Certified bond orders and charges of 6-aminofulvene in the Pariser–Parr–Pople model

The molecule is C₆H₇N, with the SMILES NC=C1C=CC=C1. Its seven heavy atoms, numbered in that order, have one π orbital each, and the seven bonds are 1–2–…–7 and 3–7. The Hamiltonian is H = −t Σ hᵢⱼ + Σ εᵢnᵢ + U Σ nᵢ↑nᵢ↓ + Σ Vᵢⱼ(nᵢ − zᵢ)(nⱼ − zⱼ), where hᵢⱼ = Σσ (c†ᵢσ cⱼσ + h.c.) hops along a bond. Here t = 2.4 eV and U = 11.13 eV. The site energy εᵢ is −10 eV on nitrogen 1, and 0 elsewhere. The core charge zᵢ is 2 on atom 1, and 1 elsewhere. The geometry is idealized as flat, with bonds of 1.4 Å, regular rings, radial bonds from the rings and 120° angles in the chains; 1–2–3–7 is trans. The last sum has each pair of atoms once. At r Å apart, Vᵢⱼ is the Mataga–Nishimoto form U/(1 + Ur/14.4) rounded to 0.01 eV, which at the shortest distances gives 5.35 eV at 1.40 Å, 4.05 eV at 2.265 Å and 3.87 eV at 2.425 Å.

Consider the lowest state of this finite lattice model with eight π electrons and total spin S = Sᶻ = 0, or the equal mixture if there are several. We bound its expectation values of 12 local operators X, such as h₆₇, n₁, n₂↑n₂↓ and S₆·S₇. A bond's order is ⟨hᵢⱼ⟩/2.

Bounds are rounded outwards (lower ones down, upper ones up, after a tiny safety margin that can shift even round values). Ratios and percentages come from the printed numbers.

The Hückel levels are −10.578, −5.019, −2.238, −1.483, 0.914, 3.883 and 4.520 eV, so eight free electrons close a shell below a gap of 2.397 eV. Atom by atom, the frontier orbitals are (0, 0, 0, 0.60, 0.37, −0.37, −0.60) at −1.483 eV and (0.17, −0.76, 0.12, 0.36, −0.26, −0.26, 0.36) at 0.914 eV. A Lanczos vector of spin 0 over 1225 determinants shows that the lowest singlet has ⟨H⟩ ≤ −20.6735 eV, against −19.1125 eV for the best determinant found, a correlation energy of 1.5610 eV. So that singlet's ⟨X⟩ lies between the least and greatest values over all moments that obey its ceiling on ⟨H⟩, make ⟨A†B⟩ a positive semidefinite matrix, and have ⟨A†Z⟩ = 0 for Z = Σnᵢ − 8 and the total Sᶻ and S⁺. They are also invariant under spin rotations. A and B run over 1, cᵢσ, nᵢ, nᵢ↑nᵢ↓, cᵢ↑cᵢ↓ and the spins Sᵢ and the families below, together with adjoints, spin-rotated images and i ↔ j.

level | added | moments | ⟨H⟩ ≥ | room under the ceiling | room/correlation energy | seconds for all X
1 | nᵢ↓cᵢ↑ on the 7 atoms | 224 | −22.8246 | 2.1511 | 138% | 2.6
2 | c†c and cc on all 21 pairs (the D, Q and G conditions) | 854 | −20.9291 | 0.2556 | 16% | 55
3 | Sᶻᵢcⱼ↑ + S⁻ᵢcⱼ↓ on the 7 bonds; nᵢcⱼ↑ on the 7 bonds; c†ⱼ↓cᵢ↑cᵢ↓ on the 7 bonds | 1636 | −20.7951 | 0.1216 | 7.8% | 150
4 | stationarity conditions, ⟨[H, A†B]⟩ = 0, true of any eigenstate, for A and B of the form cᵢ↑ or nᵢ↓cᵢ↑ | 1699 | −20.7941 | 0.1206 | 7.7% | 160

Each end of each interval on ⟨X⟩ has its own verified certificate.

X | free electrons | level 1 | level 2 | level 3 | level 4 | trial state
h₁₂ | 0.601 | [−0.26, 1.78] | [0.53, 1.28] | [0.654, 1.167] | [0.801, 1.047] | 0.913
h₂₃ | 1.383 | [−0.16, 1.91] | [0.97, 1.62] | [1.117, 1.561] | [1.167, 1.485] | 1.397
h₃₄ | 0.960 | [−0.29, 1.83] | [0.38, 1.21] | [0.488, 1.073] | [0.577, 0.985] | 0.752
h₃₇ | 0.960 | [−0.30, 1.82] | [0.38, 1.20] | [0.485, 1.070] | [0.575, 0.983] | 0.748
h₆₇ | 1.516 | [−0.10, 1.98] | [1.01, 1.72] | [1.167, 1.653] | [1.209, 1.607] | 1.479
h₆₇ − h₃₇ | 0.556 | [−1.56, 2.00] | [−0.08, 1.22] | [0.182, 1.081] | [0.303, 0.943] | 0.731
n₁ | 1.937 | [1.10, 2.01] | [1.55, 1.93] | [1.638, 1.892] | [1.698, 1.834] | 1.788
n₂ | 0.559 | [0.38, 1.59] | [0.73, 1.17] | [0.808, 1.111] | [0.896, 1.022] | 0.955
n₁↑n₁↓ | 0.938 | [0.14, 1.01] | [0.56, 0.93] | [0.647, 0.893] | [0.699, 0.842] | 0.792
n₂↑n₂↓ | 0.078 | [−0.01, 0.64] | [0.05, 0.28] | [0.076, 0.238] | [0.107, 0.183] | 0.147
S₁·S₂ | −0.034 | [−0.60, 0.60] | [−0.22, −0.01] | [−0.166, −0.024] | [−0.148, −0.036] | −0.081
S₆·S₇ | −0.215 | [−0.73, 0.73] | [−0.52, −0.21] | [−0.484, −0.270] | [−0.469, −0.284] | −0.393

Level 3 proves that bond 6–7 has a higher order than 3–7 and that the interaction lowers ⟨S₆·S₇⟩. Level 4 proves that the interaction raises ⟨n₂↑n₂↓⟩. No level proves that atom 2 has a positive π charge, as in the trial state. Subtracting level 4's intervals of h₆₇ and h₃₇ would give [0.226, 1.032], 1.26 times as wide as bounding the difference itself. Stationarity narrows the intervals by 14% for S₆·S₇ up to 58% for n₂.

A worse trial state raises the ceiling. At level 3 the interval for h₃₇ then grows like this:

ceiling raised by | room | interval | width/√room
0 | 0.1216 | [0.485, 1.070] | 1.7
0.1 | 0.2216 | [0.388, 1.171] | 1.7
0.4 | 0.5216 | [0.195, 1.369] | 1.6
2 | 2.1216 | [−0.349, 1.830] | 1.5

From the first row to the third, the width goes as the room to the power 0.48, near the ½ expected if the least energy at fixed ⟨X⟩ is quadratic in ⟨X⟩.